He⁺ in a spherical cavity with a Neumann wall: local-energy bounds

In atomic units, H = −½∇² − 2/r acts in the 3D continuum region r < 1, with ∂ψ/∂r = 0 at r = 1. Bound E, the lowest level with ℓ = 1, from both sides. Levels are counted within that sector.

Bounds are rounded outwards (lower ones down, upper ones up). Gaps come from the printed numbers.

Put r = x and write the radial function as r f(x). On 0 < x < 1,
  Hf = [−x f″ − 4f′ − 4f]/(2x).
The boundary condition is f′(1) = −f(1). If f > 0 inside, E lies between the extremes of the local energy e = Hf/f (Barta). For e to stay finite, f needs f′(0) = −f(0) (the cusp).

For f = a₀ + a₁x + a₂x² that means a₀ + a₁ = 0 and a₀ + 2a₁ + 3a₂ = 0, so f = 3 − 3x + x². Then e = (1 − 2x)/(3 − 3x + x²), which is least at x = 1 and greatest at x = 0, so −1 ≤ E ≤ 1/3.

Degree 4 allows:
  f = 38 − 38x + 19x² − 6x³ + x⁴,
  f′ = −38 + 38x − 18x² + 4x³,
  f″ = 38 − 36x + 12x²,
  2x·Hf = −38x + 32x² − 4x³ − 4x⁴,
  e = (−19 + 16x − 2x² − 2x³)/(38 − 38x + 19x² − 6x³ + x⁴).
Expand both polynomials in x^j(1 − x)^(4 − j):
j | numerator | denominator | ratio
0 | −19 | 38 | −0.5000
1 | −60 | 114 | −0.5263
2 | −68 | 133 | −0.5113
3 | −34 | 70 | −0.4857
4 | −7 | 14 | −0.5000
The denominators are positive, so f has no other zero and e is a weighted mean of the ratios. Rows 1 and 3, rounded outwards, prove −0.5264 ≤ E ≤ −0.4857. Subdivision sharpens that to −0.5128 ≤ E ≤ −0.4961, with e least near x = 0.32.

Degree 7 does better:
  f = 16326 − 16326x + 8163x² − 2721x³ + 680x⁴ − 135x⁵ + 21x⁶ − 2x⁷,
  f′ = −16326 + 16326x − 8163x² + 2720x³ − 675x⁴ + 126x⁵ − 14x⁶,
  f″ = 16326 − 16326x + 8160x² − 2700x³ + 630x⁴ − 84x⁵,
  2x·Hf = −16326x + 16326x² − 8156x³ + 2680x⁴ − 594x⁵ + 56x⁶ + 8x⁷,
  e = (−8163 + 8163x − 4078x² + 1340x³ − 297x⁴ + 28x⁵ + 4x⁶)/(16326 − 16326x + 8163x² − 2721x³ + 680x⁴ − 135x⁵ + 21x⁶ − 2x⁷).
Expand both polynomials in x^j(1 − x)^(7 − j):
j | numerator | denominator | ratio
0 | −8163 | 16326 | −0.5000000
1 | −48978 | 97956 | −0.5000000
2 | −126523 | 253053 | −0.4999862
3 | −182310 | 364614 | −0.5000082
4 | −158162 | 316316 | −0.5000126
5 | −82581 | 165165 | −0.4999909
6 | −24024 | 48048 | −0.5000000
7 | −3003 | 6006 | −0.5000000
Rows 4 and 2, rounded outwards, prove −0.5000127 ≤ E ≤ −0.4999861. Subdivision sharpens that to −0.5000021 ≤ E ≤ −0.4999974, with e least near x = 0.58.

The next level in the sector is Δ ≈ 13.8 higher. Polynomials fitted to flatten e about a numerical solution's energy, checked exactly, give:
degree | lower | upper | gap/Δ | seconds
4 | −0.507 | −0.493 | 0.0010 | 0.007
6 | −0.500015 | −0.499985 | 2.2e-6 | 0.01
8 | −0.500000019 | −0.499999981 | 2.8e-9 | 0.02

At E ≈ −0.5000 the eigenfunction's series begins 1 − x + 0.5x² − 0.167x³ + 0.0417x⁴ − 0.00833x⁵, and f/16326 begins 1 − x + 0.5x² − 0.167x³ + 0.0417x⁴ − 0.00827x⁵. The printed f of degree 7 has ⟨r⟩ ≈ 0.7864, against 0.7864 for the eigenfunction (both uncertified). Its bounds are 3.4e-7 Δ apart, while its mean energy agrees with E to 1e-8 Δ.

Local-energy bounds on the same level with ∂ψ/∂r = −σψ at r = 1:
σ | lower | upper
0 | −0.501 | −0.499
1 | 0.954 | 0.955
10 | 4.813 | 4.814
∞ (ψ = 0) | 6.304 | 6.305
The level crosses zero between σ = 0 and 1.